Raising a lower bound with dressed operators: 5 electrons in 7 orbitals of the radical [CH3][Ca]

The radical CH₃Ca (SMILES [CH3][Ca]). Its heavy atoms lie along y. Bond lengths in Å: C–Ca 2.34; C–H3 1.10. We keep 5 electrons in 7 localized ROHF/def2-SVP orbitals of the doublet, and freeze the other 24. Filled in the mean field: 1 = σ(C–H3), 2 = σ(C–Ca). Half filled: 3 = s(Ca). Empty: 4 = px(Ca), 5 = pz(Ca), 6 = sp(Ca), 7 = σ*(C–H3).

Let a_p and b_p remove an up and a down electron from orbital p, and E_pq = a_p†a_q + b_p†b_q. Then H = Σ h_pq E_pq + ½ Σ (pq|rs) (E_pq E_rs − δ_qr E_ps) is defined by these rounded integrals, with h_pq = h_qp and (pq|rs) = (qp|rs) = (rs|pq). Any others are set to zero. That can drop small repulsion integrals. With that and the rounding, this H is only a model of the active space. Energies are in millihartree.
h11 = −2185, h22 = −1840, h33 = −828, h44 = −827, h55 = −832, h66 = −919, h77 = −1354, h12 = −118, h13 = 7, h14 = 36, h15 = −62, h16 = 54, h17 = −156, h23 = 132, h24 = −7, h25 = 12, h26 = 148, h27 = −31, h34 = −9, h35 = 16, h36 = −145, h37 = 14, h45 = 4, h46 = −16, h47 = 5, h56 = 28, h57 = −9, h67 = 55
(11|11) = 669, (11|22) = 403, (11|33) = 143, (11|44) = 168, (11|55) = 172, (11|66) = 233, (11|77) = 623, (22|22) = 525, (22|33) = 179, (22|44) = 207, (22|55) = 207, (22|66) = 276, (22|77) = 418, (33|33) = 230, (33|44) = 214, (33|55) = 214, (33|66) = 195, (33|77) = 144, (44|44) = 241, (44|55) = 211, (44|66) = 206, (44|77) = 168, (55|55) = 241, (55|66) = 206, (55|77) = 171, (66|66) = 225, (66|77) = 237, (77|77) = 635
(12|12) = 25, (16|16) = 6, (17|17) = 149, (23|23) = 12, (24|24) = 5, (25|25) = 5, (26|26) = 31, (27|27) = 25, (34|34) = 43, (35|35) = 43, (36|36) = 28, (45|45) = 15, (46|46) = 22, (56|56) = 22, (67|67) = 6
(11|12) = 9, (11|14) = −22, (11|15) = 38, (11|16) = −24, (11|17) = −9, (11|23) = −44, (11|25) = −6, (11|26) = −50, (11|27) = 23, (11|34) = 5, (11|35) = −8, (11|36) = 37, (11|37) = −9, (11|46) = 9, (11|56) = −15, (11|67) = 6, (22|12) = 27, (22|13) = −5, (22|14) = −7, (22|15) = 12, (22|16) = −16, (22|17) = 86, (22|23) = −57, (22|26) = −60, (22|36) = 43, (22|57) = 6, (33|12) = 5, (33|17) = 10, (33|23) = 9, (33|36) = −23, (44|12) = 6, (44|17) = 12, (44|23) = 5, (44|26) = 10, (55|12) = 7, (55|17) = 10, (55|23) = 5, (55|26) = 10, (66|12) = 10, (66|16) = −5, (66|17) = 26, (66|23) = −10, (66|26) = −7, (66|36) = 9, (77|14) = −20, (77|15) = 35, (77|16) = −22, (77|17) = −5, (77|23) = −48, (77|25) = −5, (77|26) = −59, (77|27) = 12, (77|35) = −6, (77|36) = 39, (77|37) = −7, (77|46) = 7, (77|56) = −11, (77|67) = 9
(12|16) = −5, (12|17) = 11, (12|27) = 18, (12|56) = −5, (12|67) = −7, (15|26) = −6, (16|27) = −6, (17|23) = −14, (17|26) = −26, (17|27) = −14, (17|36) = 8, (17|47) = −8, (17|56) = 7, (17|57) = 13, (17|67) = −6, (23|26) = 14, (23|36) = −9, (24|34) = 11, (24|46) = 9, (25|35) = 11, (25|56) = 9, (27|37) = −5, (27|56) = −6, (27|67) = −8, (34|46) = 15, (35|56) = 15

E₀ is the lowest energy of this finite-basis H for 5 electrons with total spin 1/2. ⟨H⟩ is linear in the moments γ_pq = ⟨E_pq⟩ and Γ(pq|rs) = ⟨E_pq E_rs⟩ − δ_qr γ_ps, the spin-free one- and two-electron reduced density matrices (RDMs). As H is real, we can take the state to be real, with γ_pq = γ_qp and Γ(pq|rs) = Γ(rs|pq) = Γ(qp|sr). Minimizing ⟨H⟩ over all values of the moments that meet a chosen set of necessary conditions is a semidefinite program, and gives a lower bound (the variational 2-RDM method, or bootstrap).

Our operators are the excitations E_pq, the triplet excitations M_pq = √6 b_p†a_q, the singlet pairs S_pq = b_q a_p + b_p a_q, the triplet pairs T_pq = √6 a_q a_p, the hole pairs S† and T†, and c_p = √2 a_p and c†. The square roots only clear fractions. Averaging a state over all directions of its spin leaves γ and Γ unchanged, so we always do so, for trial states too. Then γ and Γ determine the averages of our operators' products. Normal ordering gives
⟨M_pq†M_rs⟩ = 3δ_pr γ_qs − Γ(qp|rs) − 2Γ(qs|rp)
⟨S_pq†S_rs⟩ = Γ(pr|qs) + Γ(ps|qr)
⟨T_pq†T_rs⟩ = Γ(pr|qs) − Γ(ps|qr)
For holes, add 2δ_pq w_rs + 2δ_rs w_pq − δ_ps w_rq − δ_rq w_ps to each Γ(pq|rs), where w = δ − γ.

The N-representability conditions that we impose are:
- Sum rules, two for the number of electrons and one for the total spin: Σ γ_pp = 5, Σ_r Γ(pq|rr) = 4γ_pq and Σ Γ(pq|qp) = −4.
- Box bounds: 0 ≤ γ_pp ≤ 2, 0 ≤ Γ(pp|qq) ≤ 4, and any other γ is within ±1 and Γ within ±2.
- ⟨A†A⟩ ≥ 0 for each single operator A above.
- The square O†O has ⟨O†O⟩ ≥ 0 for every real combination O of the operators in a chosen basis, so that their moment matrix ⟨A†B⟩ is positive semidefinite. It has a block for each type of operator, and the constant 1 counts as type E. Complete blocks give the P (S, T), Q (S†, T†) and G (E, M) conditions.

This H is small enough to diagonalize, so we do that first. To make a trial state, we take the main kets of the exact lowest state, and optimize and round their amplitudes. This trial state, which we don't normalize, gives an upper bound. In its kets, pq creates the singlet pair a_p†b_q† + a_q†b_p†, pp creates a_p†b_p†, and a lone p creates a_p†.
ψ = 500|11 22 3⟩ − 44|22 77 3⟩ − 31|11 33 2⟩ + 19|11 44 2⟩ − 18|11 36 2⟩ + 18|11 55 2⟩ − 18|11 66 3⟩ + 14|11 24 3⟩ + 11|11 33 6⟩ − 8|11 22 4⟩ − 7|11 77 3⟩ − 7|17 33 2⟩ − 6|12 77 3⟩ + 6|17 26 3⟩ − 4|11 44 3⟩ − 4|11 55 3⟩ − 3|11 27 3⟩ − 3|12 67 3⟩ + 3|15 26 3⟩ − 3|17 22 6⟩ − 2|11 44 6⟩ − 2|11 55 6⟩ − 2|14 22 3⟩ + 2|17 22 3⟩ + 2|33 77 2⟩ + 2|36 77 2⟩ − 2|44 77 2⟩ + 2|66 77 3⟩ + |22 67 3⟩ − |24 77 3⟩
Its energy is U ≈ −5509.459, and its correlation energy, counted from its first ket, is 19.5. The orbitals hold 1.98, 1.98, 1.00, 0.00, 0.00, 0.01 and 0.02 electrons, each rounded separately. By the gap we mean U minus the lower bound, and by a gain or loss a rise or fall of the lower bound. We also solve with complete blocks beforehand, and use that bound and E₀ to judge our progress and decide when to stop.

We start with these operators in the basis:
Complete blocks: E, T†
The bound is then −5557.9.

The solver's cost grows with the size of the moment matrix, so here we add dressed operators: fixed combinations of up to 5 terms, each of which takes only one row. To find candidates, we take the matrix that each block would have if it were complete, as 1 − θ times its value at the minimizer plus θ times its value in ψ. We search it for small submatrices with a negative eigenvalue, and round the lowest eigenvectors of the most promising. There are three ways to use each: imposing only its own square, adding it to the basis as one operator, so that it can mix with the others in its block, and adding each of its terms separately. Each way includes the one before. At each step we try each candidate as one operator, and keep the one that gains most. Afterwards we compare the three ways for the winner and a random sample of the others. Choices are made before rounding, and ties or very near ties are broken arbitrarily. Gains, losses and computed bounds follow from the rounded gaps, so a very small gain or loss shows as zero. Moments, matrix entries, weights and other diagnostics are each rounded from unrounded values, so they can disagree in the last digits, or show as zero when small. Numbers are computed in floating point unless they are called proved. Proved bounds are rounded outwards, and the windows between them come from the printed numbers, as do percentages. By the minimizer we mean the optimal moments, taken near their analytic centre if they aren't unique.

The dual solution is a certificate: it writes ⟨H⟩ as the bound plus nonnegative terms, such as weighted squares. A term's slack is its value in ψ, so the slacks add up to the gap and show where the bound, or ψ, falls short. In a tight certificate, an operator's square can therefore have a large weight only if the operator nearly annihilates ψ. A certificate's split into squares isn't unique, so squares that we quote in different places can come from different splits. If a square averages to −v at the minimizer, forcing it up to zero should raise the bound by about kv²/2, where k is its stiffness. A new operator often gains more than that, since it allows other squares too. One extra solve gives the stiffness of every square: 1/k = gᵀ(∇²Φ)⁻¹g, where g is the gradient of that average with respect to the independent moments, and Φ = −μ Σ log det is the interior-point solver's barrier, summed over the blocks and scalar inequalities, at the central path's point with μ = gap/200.

Step 1. The gap is 48.4. We try 18 candidates, and show 5.
The minimizer has Γ(34|34) = −0.27 (0.00 in ψ; coefficient 43 in ⟨H⟩, counting every term with this moment), Γ(35|35) = −0.26 (0.00 in ψ; coefficient 43 in ⟨H⟩), Γ(33|33) = 0.04, Γ(44|44) = 0, Γ(45|45) = −0.01 and Γ(55|55) = 0. For O = S33 + 0.8 S44 + 0.7 S55,
⟨O†O⟩ = 2Γ(33|33) + 1.28Γ(44|44) + 0.98Γ(55|55) + 3.2Γ(34|34) + 2.8Γ(35|35) + 2.24Γ(45|45) = 0.08 + 0.00 + 0.00 − 0.86 − 0.73 − 0.02 = −1.53, against less than 0.01 in ψ.
θ | O | ⟨O†O⟩ | in ψ | k | kv²/2 | gain from its square | as one operator | as separate terms
0.7 | M17 − 0.6 M26 + 0.1 M62 − 0.1 M71 | −0.35 | 0.035 | 65 | 4.0 | 6.9 | 6.9 | 14.4
0 | S33 + 0.7 S44 + 0.7 S55 + 0.5 S66 | −1.8 | 0.01 | 7.2 | 12 | 15.0 | 15.0 | 16.0
0 | S33 + 0.8 S44 + 0.7 S55 | −1.5 | <0.01 | 8.5 | 10 | 12.0 | 12.0 | 13.0
0.7 | S22† + 0.6 S33† + 0.1 S66† | −0.36 | 0.024 | 7.7 | 0.5 | 0.6 | 0.6 | 1.8
0 | c6 + c7 + 0.2 c4 − 0.1 c3 | −0.028 | 0.035 | 530 | 0.2 | 0.4 | 0.4 | 0.4
We keep S33 + 0.7 S44 + 0.7 S55 + 0.5 S66. Since S66 takes an electron from the nearly empty sp(Ca), it nearly annihilates ψ, and its square averages to only 0.0051 there.

Step 2. The gap is 33.4. We try 18 candidates, and show 5.
Terms with most slack, taking at most one from each block: the square of E17 + 0.34 E22 − 0.24 E26 − 0.84 + … with weight 297 has 9; the square of M17 with weight 82 has 3.9.
The off-diagonal moments that lower the minimizer's energy most, relative to ψ, are Γ(17|17) = −0.36 (−0.17 in ψ; coefficient 149 in ⟨H⟩), γ36 = 0.08 (0.01 in ψ; coefficient −290 in ⟨H⟩), Γ(22|23) = 0.19 (0.06 in ψ; coefficient −114 in ⟨H⟩) and Γ(11|23) = 0.26 (0.12 in ψ; coefficient −88 in ⟨H⟩).
The minimizer has Γ(22|67) = −0.06 (0.00 in ψ; coefficient 0 in ⟨H⟩), Γ(26|72) = 0.04 (0.00 in ψ; coefficient 0 in ⟨H⟩), Γ(27|72) = 0.04 (−0.02 in ψ; coefficient 25 in ⟨H⟩), Γ(22|66) = 0.03, Γ(22|77) = 0.04 and Γ(26|62) = 0.03. For O = T26 + T27,
⟨O†O⟩ = [Γ(22|66) − Γ(26|62)] + [Γ(22|77) − Γ(27|72)] + 2[Γ(22|67) − Γ(26|72)] = 0.000 + 0.000 − 0.200 = −0.200, against 0.052 in ψ.
θ | O | ⟨O†O⟩ | in ψ | k | kv²/2 | gain from its square | as one operator | as separate terms
0.7 | M17 − 0.1 M71 | −0.16 | 0.002 | 1200 | 15 | 11.2 | 11.2 | 11.3
0 | S77 + 0.2 S11 + 0.2 S22 | −0.25 | 0.19 | 99 | 3.1 | 2.6 | 2.7 | 11.1
0 | S22† + 0.6 S11† + 0.6 S33† + 0.3 S77† + 0.1 S66† | −0.72 | 0.24 | 4.3 | 1.1 | 1.7 | 1.7 | 10.5
0 | T26 + T27 | −0.20 | 0.052 | 45 | 0.9 | 1.2 | 1.2 | 1.2
0.7 | T17 + 0.6 T16 − 0.4 T27 | −0.14 | 0.006 | 140 | 1.4 | 1.9 | 1.9 | 2.9
We keep M17 − 0.1 M71. To see why M17 and M71 go together, note that M17|22 77 3⟩ = −M71|11 22 3⟩. These kets have amplitudes −44 and 500 in ψ, so they cancel in M17 − 0.088 M71. Its square averages to 0.0012 in ψ, against 0.047 for M17 alone.

Step 3. The gap is 22.24. We try 19 candidates, and show 6.
Slack in each block or other part of the certificate, leaving out any that rounds to zero: box bounds 0.1, single operators 1.6, E 20.0, M 0.2, S 0.1, T† 0.2.
Terms with most slack: the square of E77 + E22 + 0.92 E11 − 3.62 + … with weight 83 has 7.
The minimizer has Γ(26|26) = −0.24 (−0.07 in ψ; coefficient 31 in ⟨H⟩) and Γ(22|66) = 0.028 (0.004 in ψ). For A = M26 and B = M62,
⟨A†A⟩ = 3γ66 − 2Γ(22|66) − Γ(26|62) = 0
⟨A†B⟩ = −3Γ(26|26) = 0.72, ⟨B†B⟩ = 3γ22 − 2Γ(22|66) − Γ(26|62) = 5.53
So O = A − 0.1B has ⟨O†O⟩ = −0.089, against 0.030 in ψ.
θ | O | ⟨O†O⟩ | in ψ | k | kv²/2 | gain from its square | as one operator | as separate terms
0 | M26 − 0.1 M62 | −0.089 | 0.030 | 83 | 0.33 | 0.80 | 1.91 | 1.94
0 | S66 + S77 + 0.3 S22 + 0.2 S11 | −0.49 | 0.30 | 16 | 1.9 | 2.26 | 2.31 | 4.73
0.7 | S66 + 0.9 S77 + 0.1 S11 + 0.1 S22 | −0.29 | 0.013 | 53 | 2.2 | 2.50 | 2.51 | 4.73
0 | S22† + S33† | −0.51 | 0.021 | 3.1 | 0.40 | 0.53 | 0.53 | 0.53
0.7 | T17 − 0.8 T26 − 0.7 T27 + 0.6 T16 | −0.29 | 0.014 | 25 | 1.1 | 1.59 | 1.59 | 2.49
0 | c6 + 0.9 c7 + 0.2 c4 − 0.07 c3 | −0.0028 | 0.026 | 850 | <0.01 | 0.01 | 0.01 | 0.01
We keep S66 + 0.9 S77 + 0.1 S11 + 0.1 S22. Note that S77|22 77 3⟩ = S11|11 22 3⟩. These kets have amplitudes −44 and 500 in ψ, so they cancel in S77 + 0.088 S11. Its square averages to 0.0020 in ψ, against 0.033 for S77 alone.

Step 4. The gap is 19.73. We try 15 candidates, and show 5.
The minimizer has Γ(25|35) = −0.17 (−0.04 in ψ; coefficient 22 in ⟨H⟩), Γ(24|34) = −0.17 (−0.04 in ψ; coefficient 22 in ⟨H⟩), Γ(22|33) = 1.99, Γ(23|32) = −0.95, Γ(44|44) = 0, Γ(45|45) = 0.00 and Γ(55|55) = 0. For O = S44 + S55 + 0.5 S23,
⟨O†O⟩ = 2Γ(44|44) + 2Γ(55|55) + 0.25[Γ(22|33) + Γ(23|32)] + 4Γ(45|45) + 2Γ(24|34) + 2Γ(25|35) = 0.00 + 0.00 + 0.26 + 0.00 − 0.34 − 0.34 = −0.42, against 0.12 in ψ.
θ | O | ⟨O†O⟩ | in ψ | k | kv²/2 | gain from its square | as one operator | as separate terms
0.7 | S44 + S55 + 0.3 S23 | −0.30 | 0.023 | 17 | 0.77 | 1.76 | 2.10 | 2.52
0 | S44 + S55 + 0.5 S23 | −0.42 | 0.12 | 10 | 0.88 | 1.42 | 1.95 | 2.52
0 | S22† + S33† | −0.51 | 0.021 | 3.4 | 0.44 | 0.55 | 0.55 | 0.57
0.7 | T17 − 0.9 T26 − 0.8 T27 + 0.6 T16 | −0.37 | 0.019 | 9.3 | 0.64 | 0.47 | 0.47 | 1.50
0 | T17 − T27 | −0.085 | 0.037 | 180 | 0.65 | 0.86 | 0.86 | 1.21
We keep S44 + S55 + 0.3 S23. Since S55 takes an electron from the nearly empty pz(Ca), it nearly annihilates ψ, and its square averages to only 0.0054 there.

Step 5. The gap is 17.63. We try 18 candidates, and show 6.
The minimizer has Γ(36|36) = −0.046 (0.00 in ψ; coefficient 28 in ⟨H⟩), Γ(26|26) = −0.21 (−0.07 in ψ; coefficient 31 in ⟨H⟩), Γ(23|23) = −0.15 (0.00 in ψ; coefficient 12 in ⟨H⟩), Γ(22|22) = 1.79, Γ(33|33) = 0.07 and Γ(66|66) = 0.020. For O = S66 + 0.6 S33 + 0.2 S22,
⟨O†O⟩ = 2Γ(66|66) + 0.72Γ(33|33) + 0.08Γ(22|22) + 2.4Γ(36|36) + 0.8Γ(26|26) + 0.48Γ(23|23) = 0.040 + 0.050 + 0.143 − 0.110 − 0.168 − 0.072 = −0.117, against 0.11 in ψ.
θ | O | ⟨O†O⟩ | in ψ | k | kv²/2 | gain from its square | as one operator | as separate terms
0.7 | M77 + 0.9 M76 + 0.7 M66 | −0.34 | 0.023 | 4.7 | 0.27 | 0.22 | 0.30 | 0.40
0 | S66 + 0.7 S33 + 0.6 S55 − 0.5 S67 + 0.2 S22 | −0.29 | 0.10 | 10 | 0.42 | 0.40 | 1.01 | 3.43
0 | S66 + 0.6 S33 + 0.2 S22 | −0.12 | 0.11 | 37 | 0.27 | 0.33 | 1.55 | 3.00
0.7 | S77 − 0.8 S33 − 0.8 S66 − 0.4 S26 + 0.1 S11 | −0.34 | 0.014 | 7.7 | 0.45 | 0.55 | 0.86 | 3.41
0.7 | T26 − 0.9 T17 + 0.7 T27 | −0.21 | 0.020 | 21 | 0.46 | 0.41 | 0.41 | 1.30
0.7 | T17 − 0.8 T26 − 0.7 T27 + 0.5 T16 | −0.26 | 0.014 | 14 | 0.47 | 0.47 | 0.47 | 1.47
We keep S66 + 0.6 S33 + 0.2 S22.

Step 6. The gap is 16.08. We try 17 candidates, and show 4.
Slack by part: single operators 1.5, E 13.0, M 0.2, S 1.0, T† 0.4.
The minimizer has Γ(23|23) = −0.11 (0.00 in ψ; coefficient 12 in ⟨H⟩) and Γ(22|22) = 1.81 (1.97 in ψ). For A = S22† and B = S33†,
⟨A†A⟩ = 4 − 4γ22 + 2Γ(22|22) = 0
⟨A†B⟩ = 2Γ(23|23) = −0.21, ⟨B†B⟩ = 4 − 4γ33 + 2Γ(33|33) = 0.03
So O = A + 0.9B has ⟨O†O⟩ = −0.35, against 0.018 in ψ.
θ | O | ⟨O†O⟩ | in ψ | k | kv²/2 | gain from its square | as one operator | as separate terms
0 | S44 − S55 | −0.10 | <0.001 | 55 | 0.28 | 0.38 | 0.40 | 0.53
0 | S22† + 0.1 S77† | −0.059 | 0.037 | 520 | 0.91 | 0.97 | 0.97 | 1.08
0 | S22† + 0.8 S33† + 0.2 S36† + 0.1 S77† | −0.44 | 0.068 | 5.0 | 0.48 | 0.63 | 0.63 | 1.96
0 | S22† + 0.9 S33† | −0.35 | 0.018 | 4.1 | 0.25 | 0.32 | 0.32 | 0.38
We keep S22† + 0.1 S77†.

Step 7. The gap is 15.11. We try 16 candidates, and show 6.
The minimizer has Γ(23|23) = −0.10 (0.00 in ψ; coefficient 12 in ⟨H⟩), Γ(22|22) = 1.81 (1.97 in ψ), γ22 = 1.90, γ33 = 1.01 and Γ(33|33) = 0.04. For O = S22† + 0.9 S33†,
⟨O†O⟩ = [4 − 4γ22 + 2Γ(22|22)] + 0.81[4 − 4γ33 + 2Γ(33|33)] + 3.6Γ(23|23) = 0.02 + 0.03 − 0.36 = −0.31, against 0.018 in ψ.
θ | O | ⟨O†O⟩ | in ψ | k | kv²/2 | gain from its square | as one operator | as separate terms
0 | S44 − S55 | −0.12 | <0.001 | 54 | 0.39 | 0.32 | 0.34 | 0.44
0 | S22† + 0.9 S33† | −0.31 | 0.018 | 4.0 | 0.19 | 0.26 | 0.40 | 0.43
0.7 | S22† + 0.8 S33† − 0.4 S23† + 0.1 S36† | −0.42 | 0.016 | 6.5 | 0.57 | 0.62 | 0.83 | 3.37
0 | S22† − 0.6 S23† + 0.2 S36† | −0.16 | 0.025 | 98 | 1.3 | 1.71 | 2.50 | 2.80
0.7 | T17 + 0.6 T16 − 0.4 T27 | −0.10 | 0.006 | 89 | 0.45 | 0.55 | 0.55 | 1.21
0.7 | T17 − 0.7 T26 + 0.6 T16 − 0.6 T27 | −0.20 | 0.011 | 15 | 0.30 | 0.43 | 0.43 | 1.22
We keep S22† − 0.6 S23† + 0.2 S36†.

Step 8. The gap is 12.61. We try 16 candidates, and show 5.
Terms with most slack: the square of E17 + 0.92 E77 + 0.81 E22 − 3.12 + … with weight 92 has 3.0; the square of S66 + 0.62 S44 + 0.62 S55 + 0.57 S33 + … with weight 16 has 0.7.
The minimizer has Γ(22|67) = −0.04 (0.00 in ψ; coefficient 0 in ⟨H⟩) and Γ(11|67) = −0.04 (0.00 in ψ; coefficient 12 in ⟨H⟩). For A = T27, B = T17, C = T26 and D = T16,
⟨A†A⟩ = Γ(22|77) − Γ(27|72) = 0
⟨A†B⟩ = Γ(12|77) − Γ(17|72) = 0.04, ⟨B†B⟩ = Γ(11|77) − Γ(17|71) = 0
⟨A†C⟩ = Γ(22|67) − Γ(26|72) = −0.06, ⟨B†C⟩ = Γ(12|76) − Γ(16|72) = 0.01, ⟨C†C⟩ = Γ(22|66) − Γ(26|62) = 0
⟨A†D⟩ = Γ(12|67) − Γ(17|62) = 0.01, ⟨B†D⟩ = Γ(11|67) − Γ(16|71) = −0.06, ⟨C†D⟩ = Γ(12|66) − Γ(16|62) = 0.01, ⟨D†D⟩ = Γ(11|66) − Γ(16|61) = 0.05
So O = A − 0.9B + 0.8C − 0.5D has ⟨O†O⟩ = −0.24, against 0.031 in ψ.
θ | O | ⟨O†O⟩ | in ψ | k | kv²/2 | gain from its square | as one operator | as separate terms
0 | S44 − 0.9 S55 − 0.7 S45 | −0.17 | <0.001 | 3.0 | 0.04 | 0.02 | 0.03 | 0.41
0 | S22† + S33† | −0.35 | 0.021 | 3.9 | 0.24 | 0.29 | 0.48 | 0.87
0 | S22† + 0.9 S33† + 0.1 S66† + 0.1 S77† | −0.38 | 0.058 | 5.1 | 0.37 | 0.42 | 0.77 | 1.64
0 | T27 − 0.9 T17 + 0.8 T26 − 0.5 T16 | −0.24 | 0.031 | 9.4 | 0.27 | 0.50 | 0.50 | 1.36
0 | T17 + 0.7 T16 | −0.067 | 0.013 | 92 | 0.21 | 0.19 | 0.19 | 0.42
We keep S22† + 0.9 S33† + 0.1 S66† + 0.1 S77†.

Step 9. The gap is 11.84. We try 18 candidates, and show 5.
The minimizer has Γ(22|22) = 1.89 (1.97 in ψ) and Γ(22|26) = 0.08 (0.04 in ψ; coefficient −120 in ⟨H⟩). For A = S22†, B = S12† and C = S26†,
⟨A†A⟩ = 4 − 4γ22 + 2Γ(22|22) = 0.058
⟨A†B⟩ = −2γ12 + 2Γ(12|22) = −0.042, ⟨B†B⟩ = 2 − γ11 − γ22 + Γ(11|22) + Γ(12|21) = 0.03
⟨A†C⟩ = −2γ26 + 2Γ(22|26) = 0.073, ⟨B†C⟩ = −γ16 + Γ(12|26) + Γ(16|22) = 0.008, ⟨C†C⟩ = 2 − γ22 − γ66 + Γ(22|66) + Γ(26|62) = 0.08
So O = A + 0.8B − 0.7C has ⟨O†O⟩ = −0.062, against 0.0066 in ψ.
θ | O | ⟨O†O⟩ | in ψ | k | kv²/2 | gain from its square | as one operator | as separate terms
0.7 | M66 + 0.8 M76 + 0.8 M77 + 0.7 M67 | −0.65 | 0.045 | 1.3 | 0.27 | 0.18 | 0.19 | 0.48
0 | S22† + 0.8 S12† − 0.7 S26† | −0.062 | 0.0066 | 75 | 0.14 | 0.26 | 0.40 | 0.96
0.7 | S22† + 0.8 S12† + 0.7 S11† − 0.6 S26† + 0.1 S77† | −0.13 | 0.011 | 39 | 0.33 | 0.75 | 0.96 | 1.25
0 | T17 − T27 | −0.077 | 0.037 | 190 | 0.56 | 0.50 | 0.50 | 0.95
0 | T17 + 0.7 T16 | −0.075 | 0.013 | 95 | 0.27 | 0.22 | 0.22 | 0.46
We keep S22† + 0.8 S12† + 0.7 S11† − 0.6 S26† + 0.1 S77†. Note that S11†|22 77 3⟩ = S77†|11 22 3⟩. These kets have amplitudes −44 and 500 in ψ, so they cancel in S11† + 0.088 S77†. Its square averages to 0.00012 in ψ, against 0.031 for S11† alone.

Step 10. The gap is 10.88. We try 17 candidates, and show 5.
Slack by part: single operators 0.8, E 8.2, M 0.2, S 0.8, S† 0.4, T† 0.5.
The minimizer has Γ(11|67) = −0.043 (0.00 in ψ; coefficient 12 in ⟨H⟩), Γ(16|71) = 0.022 (0.000 in ψ; coefficient 0 in ⟨H⟩), Γ(11|66) = 0.03, Γ(11|77) = 0.00, Γ(16|61) = −0.01 and Γ(17|71) = 0.00. For O = T17 + 0.8 T16,
⟨O†O⟩ = [Γ(11|77) − Γ(17|71)] + 0.64[Γ(11|66) − Γ(16|61)] + 1.6[Γ(11|67) − Γ(16|71)] = 0.000 + 0.026 − 0.104 = −0.078, against 0.016 in ψ.
θ | O | ⟨O†O⟩ | in ψ | k | kv²/2 | gain from its square | as one operator | as separate terms
0.7 | S12† + 0.3 S11† + 0.2 S27† − 0.2 S33† − 0.05 S67† | −0.035 | 0.0034 | 180 | 0.11 | 0.14 | 0.27 | 1.28
0.7 | S12† + 0.3 S11† − 0.05 S67† | −0.022 | 0.0024 | 360 | 0.09 | 0.07 | 0.16 | 0.42
0 | T17 − T27 − 0.9 T26 + 0.6 T16 | −0.28 | 0.030 | 7.8 | 0.31 | 0.50 | 0.50 | 1.06
0 | T17 + 0.7 T16 − 0.6 T27 | −0.12 | 0.010 | 61 | 0.44 | 0.62 | 0.62 | 1.02
0 | T17 + 0.8 T16 | −0.078 | 0.016 | 85 | 0.26 | 0.25 | 0.25 | 0.49
We keep T17 + 0.7 T16 − 0.6 T27.

Step 11. The gap is 10.26. We try 20 candidates, and show 6.
The minimizer has Γ(23|36) = 0.092 (0.04 in ψ; coefficient −18 in ⟨H⟩), Γ(33|66) = 0.001 (0.007 in ψ), Γ(22|33) = 1.94, Γ(23|32) = −0.95, Γ(26|33) = 0.047 and Γ(36|63) = 0.001. For O = S36 − 0.1 S23,
⟨O†O⟩ = [Γ(33|66) + Γ(36|63)] + 0.01[Γ(22|33) + Γ(23|32)] − 0.2[Γ(23|36) + Γ(26|33)] = 0.0020 + 0.0099 − 0.0278 = −0.0159, against 0.0031 in ψ.
θ | O | ⟨O†O⟩ | in ψ | k | kv²/2 | gain from its square | as one operator | as separate terms
0.7 | M26 − 0.9 M17 + 0.3 M22 − 0.1 M62 + 0.1 M71 | −0.27 | 0.033 | 28 | 1.0 | 1.33 | 1.41 | 1.55
0 | S36 − 0.1 S23 | −0.016 | 0.0031 | 810 | 0.10 | 0.12 | 0.17 | 0.32
0 | S22† + 0.8 S11† − 0.4 S33† + 0.15 S77† + 0.1 S66† | −0.066 | 0.038 | 24 | 0.05 | 0.08 | 0.34 | 1.01
0.7 | S12† + 0.3 S27† − 0.2 S33† − 0.04 S67† | −0.023 | 0.0032 | 140 | 0.04 | 0.05 | 0.13 | 1.06
0 | T67 + 0.9 T26 + 0.7 T27 | −0.053 | 0.030 | 31 | 0.04 | 0.08 | 0.08 | 0.17
0.7 | T67 + 0.7 T26 + 0.5 T17 + 0.5 T47 | −0.042 | 0.0047 | 64 | 0.06 | 0.07 | 0.08 | 0.41
We keep M26 − 0.9 M17 + 0.3 M22 − 0.1 M62 + 0.1 M71.

With 11 dressed operators, the bound is −5518.31 and the gap is 8.85. We stop here to keep the program small. The operators' squares alone would leave a gap of 11.04, and their separate terms (25 operators) would leave 6.43.
For comparison, a greedy search with up to 11 plain operators picks these, with the gap after each: M17 and M71 → 36.7; S33, S44 and S55 → 24.03; S66 → 21.06; S23 → 19.25; S22 → 17.83; S77 → 15.92; S11 → 14.34; M62 → 13.62.

Completing every block, which gives all of P, Q and G, would leave a gap of 2.482. Adding the T1 and T2 conditions as well, ⟨O†O + OO†⟩ ≥ 0 for every cubic O, would leave 0.493.

The sum-of-squares certificate for the conditions that we chose, rounded to rational numbers and verified in exact arithmetic, proves E₀ ≥ −5518.31. These are some of its main squares:
weight | operator | slack
412 | E17 + 0.16 E22 − 0.11 E26 − 0.23 + … | 0.6
291 | E77 + 0.95 E11 + 0.41 E22 − 2.62 + … | 1.0
78 | E26 − 0.14 E33 − 0.13 E22 + 0.22 + … | 0.7
63 | E36 + 0.32 E22 − 0.32 E33 − 0.32 + … | 0.3
58 | E27 + 0.32 E12 − 0.27 E16 − 0.3 + … | 1.1
36 | T17† + 0.32 T27† − 0.28 T26† − 0.28 T16† + … | 0.2
The sum E11 + E77 counts the electrons in σ(C–H3) and σ*(C–H3) together, and that number fluctuates much less than its parts: its variance is 0.0013 in ψ, against 0.034 for E77 alone.

With the trial state, we have proved −5518.31 ≤ E₀ ≤ −5509.45, a window of 8.86, or 45% of ψ's correlation energy. Our earlier diagonalization gave E₀ ≈ −5509.79, so the lower bound is off by 8.52 and the upper by 0.34.